Casimir bounds for Ni₁₂Cu₂ as a polyhedron of 16 triangles and 4 quadrilaterals

Sites 1…8, 10, 11, 12, 14 are Ni²⁺ (s = 1); sites 9, 13 are Cu²⁺ (s = 1/2). H = Σ J Sᵢ·Sⱼ over 32 bonds (model values, cm⁻¹):
J = 60 on 1–9, 4–13, 5–9, 6–13, 9–10, 9–11, 12–13, 13–14
J = 40 on 2–9, 3–13, 7–13, 8–9
J = 8 on 1–2, 1–4, 2–11, 3–4, 3–12, 4–5, 5–6, 5–8, 6–7, 7–14, 8–10, 10–14, 11–12, 11–14
J = −4 on 1–5, 2–3, 4–6, 7–8, 10–11, 12–14
Bound E₀, the lowest of its 2,125,764 energies, by splitting H into solvable pieces.

Bounds are rounded outwards (lower ones down, upper ones up). Gaps, the slack and its shares come from the printed numbers.

If H is a sum of pieces, E₀ is at least the sum of their lowest eigenvalues. S(A) sums the spins on the sites A, so S(A)² = Σ s(s+1) + 2Σ Sᵢ·Sⱼ. Two such spins of sizes a and b, coupled to c (written a ⊗ b → c), have S(A)·S(B) = [c(c+1) − a(a+1) − b(b+1)]/2. Images are under the 4 symmetries generated by (1 12)(2 3)(4 11)(5 14)(6 10)(7 8)(9 13) and (1 6)(2 7)(3 8)(4 5)(9 13)(10 12)(11 14).

Minimizing each bond, E₀ ≥ −14×8×1×(1 + 1) − 6×4×1×1 − 8×60×(1/2)×(1 + 1) − 4×40×(1/2)×(1 + 1) = −888. That would need S₄·S(1,3,5,13) = −3×2 − 1 = −7, below its minimum −4.5.

A star is a site with some of its neighbours. A linear program shares the couplings among stars:
  16 S₉·S(1,2,5,8,10,11) ≥ −16×(1/2)×(6 + 1) = −56; likewise S₁₃·S(3,4,6,7,12,14)
  20 S₉·S(1,2,5,10,11) ≥ −20×(1/2)×(5 + 1) = −60; likewise S₉·S(1,5,8,10,11), S₁₃·S(3,4,6,12,14) and S₁₃·S(4,6,7,12,14)
  4 S₄·S(1,3,5,13) ≥ −4×1×(7/2 + 1) = −18; likewise S₅·S(4,6,8,9), S₁₁·S(2,9,12,14) and S₁₄·S(7,10,11,13)
  4 S₁·S(2,4,9) ≥ −4×1×(5/2 + 1) = −14; likewise S₆·S(5,7,13), S₁₀·S(8,9,14) and S₁₂·S(3,11,13)
  4 S₂·S(1,9,11) ≥ −4×1×(5/2 + 1) = −14; likewise S₃·S(4,12,13), S₇·S(6,13,14) and S₈·S(5,9,10)
  −4 S₁·S₅ ≥ −4×1×1 = −4; likewise S₄·S₆, S₁₀·S₁₁ and S₁₂·S₁₄
  −4 S₂·S₃ ≥ −4×1×1 = −4; likewise S₇·S₈
Pairs in several pieces get their full J: 2×4 = 8 on 1–2, 1–4, 2–11, 4–5; 2×20 + 16 + 4 = 60 on 1–9, 4–13; 20 + 16 + 4 = 40 on 2–9 (and pairs equivalent by symmetry). So E₀ ≥ −2×56 − 4×60 − 4×18 − 4×14 − 4×14 − 4×4 − 2×4 = −560. No weights do better: ⟨Sᵢ·Sⱼ⟩ = −2 on 1–2; −1 on 1–4, 2–11; 1 on 1–5, 2–3; −0.5 on 1–9, 2–9; −1.75 on 4–5; −0.75 on 4–13 (and images) obeys all such inequalities at this energy. But it makes S(1,2,9)² = 4.75 + 2×(−2 − 2×0.5) = −1.25, below its minimum 0.75.

Adding triangles:
  24 S₉·S(1,2,5,10,11) ≥ −24×(1/2)×(5 + 1) = −72; likewise S₉·S(1,5,8,10,11), S₁₃·S(3,4,6,12,14) and S₁₃·S(4,6,7,12,14)
  4 S₄·S(1,5,13) ≥ −4×1×(5/2 + 1) = −14; likewise S₅·S(4,6,9), S₁₁·S(9,12,14) and S₁₄·S(10,11,13)
  4 S₁·S(4,9) ≥ −4×1×(3/2 + 1) = −10; likewise S₆·S(5,13), S₁₀·S(9,14) and S₁₂·S(11,13)
  4 S(1,2,9)² ≥ 4×(1/2)×(3/2) = 3; likewise S(3,12,13)², S(6,7,13)² and S(8,9,10)²
  4 S(2,9,11)² ≥ 4×(1/2)×(3/2) = 3; likewise S(3,4,13)², S(5,8,9)² and S(7,13,14)²
  −4 S₁·S₅ ≥ −4×1×1 = −4; likewise S₄·S₆, S₁₀·S₁₁ and S₁₂·S₁₄
  −4 S₂·S₃ ≥ −4×1×1 = −4; likewise S₇·S₈
Pairs in several pieces get their full J: 2×4 = 8 on 1–4, 4–5; 2×24 + 8 + 4 = 60 on 1–9, 4–13; 24 + 2×8 = 40 on 2–9 (and pairs equivalent by symmetry). Subtract the squares' s(s+1) terms, 32×0.75 + 64×2 = 152. So E₀ ≥ −4×72 − 4×14 − 4×10 + 4×3 + 4×3 − 4×4 − 2×4 − 152 = −536. Bicliques such as S(1,3)·S(2,4) gain nothing.

Any state's mean energy bounds E₀ from above. A collinear state with 4, 6, 9, 12, 14 down frustrates 1–2, 2–11, 3–13, 5–8, 7–13, 8–10 and gives −8×30 − 2×20 − 10×8 − 6×4 + 4×8 + 2×20 = −312. In a coupled state Sᵢ acts as gᵢS(A) (projection theorem), with g = 1 at first. Joining A to B adds the energy K times the product S(A)·S(B), where K = Σ J gᵢgⱼ over the bonds between them:
  Align S(1,5,10,11) to 4: g = 1/4, inner bonds −2×4×1 = −8.
  Align S(2,3,7,8) to 4: g = 1/4, inner bonds −2×4×1 = −8.
  Align S(4,6,12,14) to 4: g = 1/4, inner bonds −2×4×1 = −8.
  S(1,5,10,11) with S₉, 4 ⊗ 1/2 → 7/2: product (15.75 − 20 − 0.75)/2 = −2.5, K = 4×60×(1/4) = 60, energy −150; g scales by (20 − 2.5)/15.75 = 10/9 and −1/9.
  S(1,5,9,10,11) with S₁₃, 7/2 ⊗ 1/2 → 4: product (20 − 15.75 − 0.75)/2 = 1.75, K = 0, energy 0; g scales by (15.75 + 1.75)/20 = 7/8 and 1/8.
  S(1,5,9,10,11,13) with S(4,6,12,14), 4 ⊗ 4 → 1: product (2 − 20 − 20)/2 = −19, K = 6×8×(35/144)×(1/4) + 4×60×(1/8)×(1/4) = 125/12, energy −2375/12; g scales by 1/2 and 1/2.
  S(1,4,5,6,9…14) with S(2,3,7,8), 1 ⊗ 4 → 3: product (12 − 2 − 20)/2 = −5, K = 4×8×(35/288)×(1/4) + 4×8×(1/8)×(1/4) + 2×40×(−7/144)×(1/4) + 2×40×(1/16)×(1/4) = 2.25, energy −11.25.
So E₀ ≤ −3×8 − 150 − 2375/12 − 11.25 = −2299/6, with S = 3.

method | certified E₀ | relative gap to −398.80
32 bonds | ≥ −888.00 | 123%
+ 306 stars | ≥ −560.00 | 40%
+ 16 triangles | ≥ −536.00 | 34%
+ 22 bicliques | ≥ −536.00 | 34%
+ mixtures of S(A)², S(B)², S(A)·S(B) on pairs, ≤ 6 connected sites, stars or bicliques (0.4 s) | ≥ −432.96 | 8.6%
SDP, ⟨O†O⟩ ≥ 0 for O linear in the spins (28 moments, <0.1 s) | ≥ −779.68 | 95.5%
SDP, O quadratic (1078 moments, 1 s) | ≥ −404.61 | 1.5%
collinear | ≤ −312.00 | 22%
coupled | ≤ −383.16 | 3.9%
matrix-product state (80 multiplets kept, S = 4, 2 s) | ≤ −398.80 | 0

Uncertified ⟨Sᵢ·Sⱼ⟩, averaged over images, in the matrix-product state (coupled state in brackets): 0.037 (−0.154) on 1–2, −1.332 (−1.155) on 1–4, 0.983 (1.000) on 1–5, −0.598 (−0.609) on 1–9, 0.976 (1.000) on 2–3, −0.193 (−0.009) on 2–9, 0.022 (−0.154) on 2–11, −1.268 (−1.155) on 4–5, −0.582 (−0.609) on 4–13. The last split's slack, −398.8 + 536 = 137.2, divides among its pieces by how far their means in that state (from unrounded correlations) exceed their minima:
piece | mean | minimum | share with images
24 S₉·S(1,2,5,10,11) | −61.3 | −72 | 31%
4 S(1,2,9)² | 13.0 | 3 | 29%
4 S(2,9,11)² | 13.0 | 3 | 29%
4 S₁·S(4,9) | −7.7 | −10 | 7%
4 S₄·S(1,5,13) | −12.7 | −14 | 4%
−4 S₁·S₅ | −3.93 | −4 | <0.5%
−4 S₂·S₃ | −3.91 | −4 | <0.5%